Inner projections for two particles on a 3-sphere, with inverse-quartic repulsion

Two spin-½ fermions on the surface of a 3-sphere in ℝ⁴ have H = −½(∇₁² + ∇₂²) + V, with V = 30/r⁴ along the chord r, for unit radius. E is the lowest level of symmetry ¹S, whose states are functions of r alone.

Bounds are rounded outwards (lower ones down, upper ones up). Gaps come from the printed numbers.

Write the state as f(r) times the free state with orbital momenta 0 and 0. On f, H = K + V, and means ⟨…⟩ have the weight r²(4 − r²)^(1/2) on [0, 2]. Here Krᵏ = ¼k(k + 4) rᵏ − k(k + 1) rᵏ⁻², so Kr = −2/r + (5/4)r and Kr² = −6 + 3r². Its levels are 0, 3, 8, 15, … ⟨Krᵏ⟩ = 0 and ⟨r⟩ = μ = (64/15)/π ≈ 1.358122 give ⟨r⁻¹⟩ = (5/8)μ, ⟨r²⟩ = 2, ⟨r³⟩ = (16/7)μ, ⟨r⁴⟩ = 5, ⟨r⁵⟩ = (128/21)μ, ⟨r⁶⟩ = 14, ⟨r⁷⟩ = (4096/231)μ and ⟨r⁸⟩ = 42.

Schwarz's inequality gives V ≥ |g⟩⟨g|/⟨g²/V⟩ for any g. Choosing g = (K − ε)f makes this weaker repulsion solvable: it lifts as many of K's levels above ε as the quadratic form G = ⟨fg⟩ + ⟨g²/V⟩ has negative directions. Try f = 1, with Kf = 0 and 1/V = r⁴/30:
⟨r⁴f²⟩ = ⟨r⁴⟩ = 5.
So G = (1/6)ε² − ε, negative from 0 to 6.000. K's next level is 3, so this proves only E ≥ 3.

At ε = 4.786, two levels must be lifted:
f = 1 + 0.04296r − 0.3676r²
g ≈ −0.08592/r − 2.5804 − 0.151907r + 0.656534r² (used unrounded)
⟨fg⟩ ≈ −0.7197
⟨g²/V⟩ ≈ 0.2186;
f = 1 − 4.287r + 3.303r²
g = 8.574/r − 24.604 + 15.158832r − 5.899158r²
⟨fg⟩ ≈ ⟨8.574/r − 61.360738 + 148.9561r − 152.15208r² + 75.359312r³ − 19.484919r⁴⟩ ≈ −19.5747
⟨g²/V⟩ ≈ ⟨2.4504492r² − 14.063646r³ + 28.843349r⁴ − 28.236486r⁵ + 17.335865r⁶ − 5.961623r⁷ + 1.1600022r⁸⟩ ≈ 19.5726.
G ≈ [[−0.5011, −0.000236], [−0.000236, −0.0021]] is negative definite, so E ≥ 4.786. Bazley's projection on 1, 2, 4, 8 and 16 of K's eigenfunctions gives 3.000, 4.703, 4.85594, 4.8563280 and 4.856331742.

Building f from the first n of 1, r, r², …, with Rayleigh–Ritz in r, r², r³, …, encloses E. Gaps are relative to V's shift of this level, about 4.86.
n | lower | upper | gap | time
2 | 4.33 | 5.83 | 31% | 10 ms
3 | 4.78 | 4.90 | 2.5% | 10 ms
4 | 4.8557 | 4.8604 | 0.097% | 10 ms
6 | 4.85624 | 4.85652 | 0.0058% | 20 ms
8 | 4.856325 | 4.856338 | 0.00027% | 30 ms
12 | 4.856331718 | 4.856331794 | 1.6×10⁻⁶% | 60 ms
So, with Bazley's lower bound, 4.856331742 ≤ E ≤ 4.856331794.